Building Bazley's bound for ¹A₁, ³A₁ and ³E in LiH₃⁴⁺ (right-angled pyramid, R = 1.5 bohr)

Two electrons move in the continuum around fixed nuclei: H(1), H(2) and H(3) are each a distance R from Li, in three perpendicular directions, where R = 1.5. In atomic units Ĥ = h₁ + h₂ + 1/r₁₂, with h = −∇²/2 − 3/r_Li − 1/r_H(1) − 1/r_H(2) − 1/r_H(3). Energies omit the nuclear repulsion, 3·3/1.5 + 3·1/2.121 ≈ 7.414. The point group is C3v, with Li at (0, 0, −0.43), H(1) at (1.22, 0, 0.43), H(2) at (−0.61, 1.06, 0.43) and H(3) at (−0.61, −1.06, 0.43). In each of the sectors ¹A₁ (totally symmetric), ³A₁ and ³E (transforming like x), the levels are E₀ ≤ E₁ ≤ …, with each multiplet counted once. Which configurations carry the lower bound on E₀?

Bounds are rounded outwards (lower ones down, upper ones up). Gaps and percentages come from the printed numbers.

The states of h below −0.9 are counted by the eigenvalues above 1 of its Birman–Schwinger kernel. Expanding that in 2024 Sturmians, with a bound on the rest, shows that eigenvalue number 30 is at most 0.963, so there are only 29: 10×a₁ + 9×e + a₂. Gaussian orbitals |i⟩ approximate those, and 4×a₁ + 3×e more, marked °, allow for correlation. Bounds on their residuals prove h ≥ Σ eᵢ|i⟩⟨i| − 0.9(1 − P), where P projects on all 39. These are the main ones used below, with their radius about the centre of charge, their mean inverse distance from each kind of centre (which shows where they sit) and their e:

orbital | √⟨r²⟩ | ⟨1/r_Li⟩ | ⟨1/r_H(1)⟩ | e
1a₁ | 0.701 | 2.98 | 0.68 | −6.518
2a₁ | 1.34 | 0.97 | 0.81 | −3.369
1e | 1.43 | 0.84 | 0.78 | −3.144
3a₁ | 1.82 | 0.89 | 0.51 | −2.510
2e | 1.9 | 0.65 | 0.62 | −1.989
4a₁ | 2.2 | 0.56 | 0.52 | −1.820
3e | 2.2 | 0.55 | 0.52 | −1.799
5a₁ | 2.7 | 0.56 | 0.45 | −1.647
4e | 2.9 | 0.48 | 0.41 | −1.555
6a₁ | 3.5 | 0.46 | 0.34 | −1.347
9a₁ | 4.1 | 0.33 | 0.31 | −1.047
10a₁ | 4.6 | 0.33 | 0.28 | −0.972
9e | 4.9 | 0.29 | 0.26 | −0.931
12e° | 2.6 | 1.16 | 0.61 | −0.131
14a₁° | 2.2 | 2.63 | 0.59 | −0.079

Without repulsion a configuration has its bare energy, the sum of its e. A state with an electron outside P is only known to lie above −6.518 − 0.9 = −7.418, a ceiling on every bound from these orbitals. Bazley's projection restores part of the repulsion: by Cauchy–Schwarz, 1/r₁₂ is at least the operator that is (Q r₁₂ Q)⁻¹ on a set Q of configurations and 0 elsewhere, so that replacement lowers every level. A bound is set either by an eigenvalue of the matrix inside Q or by something left outside. Q starts from the lowest configuration. Each later step adds the lowest one outside if that holds the bound down, and otherwise the one that gains most at that step. The first few give a certificate: with their bare energies D on a diagonal and a rounded matrix M ≥ Q r₁₂ Q, completing squares in D + M⁻¹ − x leaves as many negative ones as there are eigenvalues below x. That is done with the exact M⁻¹ and shown rounded, without terms under 0.0005, and rounding M and x can leave it a little below the table's row for the same configurations. The conclusions use each table's last row, and not these short certificates.

¹A₁ has 14·15/2 (a₁⊗a₁) + 12·13/2 (e⊗e) + 1·2/2 (a₂⊗a₂) = 184 configurations. From above, 128 correlated Gaussians give −11.3277, which leaves 1.7083 to recover from bare (1a₁)².

added to Q | its bare energy | bound set by | E₀ ≥ | recovered
(1a₁)² | −6.518 − 6.518 = −13.036 | Q's matrix | −11.675 | 79.7%
1a₁ 2a₁ | −6.518 − 3.369 = −9.887 | Q's matrix | −11.642 | 81.6%
1a₁ 3a₁ | −6.518 − 2.510 = −9.028 | Q's matrix | −11.619 | 82.9%
1a₁ 14a₁° | −6.518 − 0.079 = −6.597 | Q's matrix | −11.600 | 84.1%
1a₁ 5a₁ | −6.518 − 1.647 = −8.165 | Q's matrix | −11.585 | 84.9%
1a₁ 10a₁ | −6.518 − 0.972 = −7.490 | Q's matrix | −11.571 | 85.8%
1a₁ 6a₁ | −6.518 − 1.347 = −7.865 | Q's matrix | −11.564 | 86.2%
all 184 |  | Q's matrix | −11.460 | 92.3%

For the first three, with x = −11.622:

rows of M | rows of M⁻¹, to four decimals | diagonal of D + M⁻¹ − x
0.736  −0.189  −0.165 | 1.4329  0.1731  0.1327 | 0.0189
−0.189  1.456  0.142 | 0.1731  0.7137  −0.0456 | 2.4487
−0.165  0.142  1.596 | 0.1327  −0.0456  0.6443 | 3.2383

The quadratic form is about 3.238(v₃ + 0.041v₁ − 0.014v₂)² + 2.448(v₂ + 0.071v₁)² + 0.0010v₁². Outside Q nothing is below 1a₁ 4a₁ at −8.338, so E₀ ≥ −11.622, against the table's −11.619.

³A₁ has 14·13/2 (a₁⊗a₁) + 12·11/2 (e⊗e) = 157 configurations. From above, 128 correlated Gaussians give −9.1755, which leaves 0.7115 to recover from bare 1a₁ 2a₁.

added to Q | its bare energy | bound set by | E₀ ≥ | recovered
1a₁ 2a₁ | −6.518 − 3.369 = −9.887 | Q's matrix | −9.247 | 90.0%
1a₁ 5a₁ | −6.518 − 1.647 = −8.165 | Q's matrix | −9.235 | 91.6%
1a₁ 14a₁° | −6.518 − 0.079 = −6.597 | Q's matrix | −9.229 | 92.5%
1a₁ 10a₁ | −6.518 − 0.972 = −7.490 | Q's matrix | −9.224 | 93.2%
1a₁ 4a₁ | −6.518 − 1.820 = −8.338 | Q's matrix | −9.218 | 94.0%
2a₁ 3a₁ | −3.369 − 2.510 = −5.879 | Q's matrix | −9.214 | 94.6%
1a₁ 9a₁ | −6.518 − 1.047 = −7.565 | Q's matrix | −9.212 | 94.9%
all 157 |  | Q's matrix | −9.188 | 98.2%

For the first three, with x = −9.23:

rows of M | rows of M⁻¹, to four decimals | diagonal of D + M⁻¹ − x
1.562  −0.309  −0.139 | 0.6643  0.0890  0.0727 | 0.0073
−0.309  2.603  −0.365 | 0.0890  0.4079  0.0939 | 1.4729
−0.139  −0.365  1.718 | 0.0727  0.0939  0.6079 | 3.2409

The quadratic form is about 3.241(v₃ + 0.022v₁ + 0.029v₂)² + 1.470(v₂ + 0.059v₁)² + 0.0005v₁². Outside Q nothing is below 1a₁ 3a₁ at −9.028, so E₀ ≥ −9.23, against the table's −9.229.

³E has 14·12 (a₁⊗e) + 12·11/2 (e⊗e) + 12·1 (e⊗a₂) = 246 configurations. From above, 128 correlated Gaussians give −8.9389, which leaves 0.7231 to recover from bare 1a₁ 1e.

added to Q | its bare energy | bound set by | E₀ ≥ | recovered
1a₁ 1e | −6.518 − 3.144 = −9.662 | Q's matrix | −9.014 | 89.6%
1a₁ 4e | −6.518 − 1.555 = −8.073 | Q's matrix | −9.001 | 91.4%
1e 3a₁ | −3.144 − 2.510 = −5.654 | Q's matrix | −8.996 | 92.1%
1a₁ 12e° | −6.518 − 0.131 = −6.649 | Q's matrix | −8.992 | 92.7%
1a₁ 9e | −6.518 − 0.931 = −7.449 | Q's matrix | −8.985 | 93.6%
1a₁ 2e | −6.518 − 1.989 = −8.507 | Q's matrix | −8.982 | 94.0%
1a₁ 3e | −6.518 − 1.799 = −8.317 | Q's matrix | −8.980 | 94.3%
all 246 |  | Q's matrix | −8.952 | 98.2%

For the first three, with x = −8.997:

rows of M | rows of M⁻¹, to four decimals | diagonal of D + M⁻¹ − x
1.542  −0.334  −0.178 | 0.6717  0.0802  0.0507 | 0.0067
−0.334  2.769  0.045 | 0.0802  0.3708  −0.0011 | 1.2948
−0.178  0.045  2.285 | 0.0507  −0.0011  0.4416 | 3.7846

The quadratic form is about 3.785(v₃ + 0.013v₁)² + 1.295(v₂ + 0.062v₁)² + 0.0011v₁². Outside Q nothing is below 1a₁ 2e at −8.507, so E₀ ≥ −8.997, against the table's −8.996.

Taking out of the full Q every configuration with an orbital of one symmetry lowers the bounds by:

orbitals | ¹A₁ | ³A₁ | ³E
a₁ | 1.576 (to bare (1a₁)²) | 0.699 (to bare 1a₁ 2a₁) | 0.710 (to bare 1a₁ 1e)
e | 0.039 | 0.008 | 0.710 (to bare 1a₁ 1e)
a₂ | under 0.001 | unused | under 0.001

The full bounds took 30 s. In the vector that attains each (uncertified), the slack comes from the projected repulsion and from replacing h by e. Those two parts reach from the unrounded bound up to that vector's own true energy, and so need not add up to the gap to the Gaussians' upper bound. That gap is also given relative to the ionization energy (the ion's ground energy, from a separate trial function, less this level's upper bound: −6.516 + 11.327 = 4.811 for ¹A₁, −6.516 + 9.175 = 2.659 for ³A₁, −6.516 + 8.938 = 2.422 for ³E).

sector | leading weights | true − projected repulsion | ⟨h₁ + h₂⟩ − bare | gap
¹A₁ | (1a₁)² 0.978, 1a₁ 2a₁ 0.011, 1a₁ 3a₁ 0.0046 | 1.6265 − 1.4882 = 0.1383 | 0.0112 | 0.1323 (2.7%)
³A₁ | 1a₁ 2a₁ 0.984, 1a₁ 5a₁ 0.0052, 1a₁ 4a₁ 0.0036 | 0.6806 − 0.6727 = 0.0079 | 0.0064 | 0.0125 (0.47%)
³E | 1a₁ 1e 0.982, 1a₁ 4e 0.0076, 1a₁ 2e 0.0051 | 0.6894 − 0.6794 = 0.0100 | 0.0054 | 0.0131 (0.54%)